Eight neutrons in the 0h11/2 shell with J = 0 and J = 2 pairing: bounds on the ground state

Eight neutrons occupy one j = 11/2 orbit, a finite basis of 12 states, as in the simplest model of ¹²⁸Sn on a ¹²⁰Sn core. In MeV,
H = −n₀ − 0.5 n₂,
where n_J counts the pairs of angular momentum J = 0, 2, …, 10. Bound E, the lowest of the 33 levels with any total spin I.

After allowing for any numerical error, bounds are rounded outwards (lower ones down, upper ones up). Gaps and percentages come from the printed numbers.

⟨H⟩ depends only on the mean n_J ≥ 0, so minimizing it under any conditions that every state obeys bounds E from below. There are 8·7/2 = 28 pairs, so E ≥ 28·(−1) = −28. That minimum has n₀ = 28.

The square of the rank-k multipole operator (k = 1, …, 11) can't be negative. Recoupled into pairs, it is G_k = 8 + 2 Σ R_k(J) n_J ≥ 0, with R_k(J) = −12{11/2 11/2 J; 11/2 11/2 k} (a 6j symbol). The four holes form pairs too. In a channel of w = 2J + 1 states, reordering the operators counts h_J = n_J + w(1 − 2·8/12) ≥ 0 of them, so n₀ ≥ 1/3, n₂ ≥ 5/3, n₄ ≥ 3, n₆ ≥ 13/3, n₈ ≥ 17/3 and n₁₀ ≥ 7. With v particles unpaired (the seniority), the quasi-spin Casimir gives n₀ = (8 − v)(6 − v)/24. The levels divide into 1 with v = 0, 5 with v = 2 and 27 with v = 4, so n₀ ≤ 2.

Of these 18 inequalities the minimum violates twelve. Each step imposes the violated one that raises the bound most. Only the closest runners-up are named, and bounds come from the unrounded minima.
1. G₁₁ = 8 − (58786 n₀ + 35530 n₂ + 10659 n₄ + 1463 n₆ + 77 n₈ + n₁₀)/29393 is −48 there. Imposing G₁₁ ≥ 0 gives E ≥ −4.000, at n₀ ≈ 4.00 and n₁₀ ≈ 24.00. In its place, G₃ (which was −48) would give −11.500, G₁ (which was −48) would give −12.400 and n₀ ≤ 2 would give −15.000.
2. Imposing n₄ ≥ 3 gives E ≥ −3.456, at n₀ ≈ 3.46, n₄ = 3 and n₁₀ ≈ 21.54. In its place, n₀ ≤ 2 would give −3.655, n₂ ≥ 5/3 would give −3.826 and G₇ (which was −2.9) would give −3.892.
3. Imposing n₀ ≤ 2 gives E ≥ −3.205, at n₀ = 2, n₂ ≈ 2.41, n₄ = 3 and n₁₀ ≈ 20.59. In its place, n₂ ≥ 5/3 would give −3.282.
4. Imposing n₆ ≥ 13/3 gives E ≥ −3.116, at n₀ = 2, n₂ ≈ 2.23, n₄ = 3, n₆ = 13/3 and n₁₀ ≈ 16.44. In its place, G₃ (which was −15) would give −3.183.
5. G₃ = 8 − (6006 n₀ + 3198 n₂ − 1058 n₄ − 2730 n₆ + 294 n₈ + 2574 n₁₀)/3003 is −7.47 there. Imposing G₃ ≥ 0 gives E ≥ −3.105, at n₀ = 2, n₂ ≈ 2.21, n₄ = 3, n₆ = 13/3, n₈ ≈ 9.83 and n₁₀ ≈ 6.63. In its place, G₅ (which was −7.5) would give −3.108.
6. G₁ = 8 − (286 n₀ + 262 n₂ + 206 n₄ + 118 n₆ − 2 n₈ − 154 n₁₀)/143 is −0.669 there. Imposing G₁ ≥ 0 gives E ≥ −3.087, at n₀ = 2, n₂ = 50/23, n₄ = 3, n₆ ≈ 5.31, n₈ = 521/69 and n₁₀ ≈ 7.97. In its place, G₇ (which was −2.1) would give −3.087.
Now all 18 hold, and n₆ ≥ 13/3 is no longer tight. The linear program's multipliers give a certificate, in which no term after the first is negative in this sector. Using Σ n_J = 28,
H = −71/23 + (2261/6578) G₁₁ + (10/69) h₄ + (1237/6578) (2 − n₀) + (7/184) G₃ + (63/2392) G₁ ≥ −71/23.
Leaving out one group at a time, the linear program falls to −5.000 without the odd-rank G_k and to −3.522 without the hole pairs, and can spare seniority or the even-rank G_k.

Trial states in this sector bound E from above. The one of seniority 0, with n_J ≈ 2.00, 2.00, 3.60, 5.20, 6.80, 8.40, gives E ≤ −2.999. The best vector in 33 determinants (9 ms), with n_J ≈ 1.98, 2.08, 3.35, 5.24, 7.16, 8.19, gives E ≤ −3.020. The best vector's excess of 0.067 MeV over −3.087 comes from the certificate's terms (multiplier times value in the unrounded state), led by (10/69)·0.345 for h₄ (75%), (2261/6578)·0.0311 for G₁₁ (16%), (1237/6578)·0.0205 for (2 − n₀) (6%) and (7/184)·0.0473 for G₃ (3%).

For O of the form a†a†a† (T1) or a†a†a (T2), the three-body terms of O†O + OO† ≥ 0 cancel, which leaves 28 matrix conditions on the n_J, of size ≤ 6. Step 6 violates twelve, above all T2 at rank 5/2. That one implies −128 n₀ − 36 n₂ + 190 n₄ − 30 n₆ + 59 n₈ − 67 n₁₀ ≥ 0, where step 6 has −12, and this cut alone gives −3.075. With all 28, a minimum (uncertified) has n_J ≈ 1.96, 2.14, 3.18, 5.26, 7.40, 8.05.
conditions | E ≥ | gap | time
sum rules | −28.000 | 1627% | <1 ms
linear program | −3.087 | 4.4% | 1 ms
+ T1 | −3.087 | 4.4% | 20 ms
+ T2 | −3.032 | 0.78% | 50 ms
Gaps to the upper bound are shares of the 1.535 MeV of binding below −1.485, the mean energy of all states. So −3.032 ≤ E ≤ −3.020 MeV, with the lower bound from the T2 row, whose own certificate isn't printed.

For neighbouring particle numbers, the two lower bounds and the upper one are:
neutrons | levels | linear program | + T1, T2 | E ≤
6 | 58 | −2.77 | −2.54 | −2.53
7 | 49 | −2.82 | −2.60 | −2.27
8 | 33 | −3.09 | −3.04 | −3.02
9 | 15 | −3.08 | −2.99 | −2.67
10 | 6 | −3.34 | −3.34 | −3.33
The second difference E(7) + E(9) − 2E(8) is therefore between 0.45 and 1.14 MeV. So E(8) lies below the mean of its neighbours.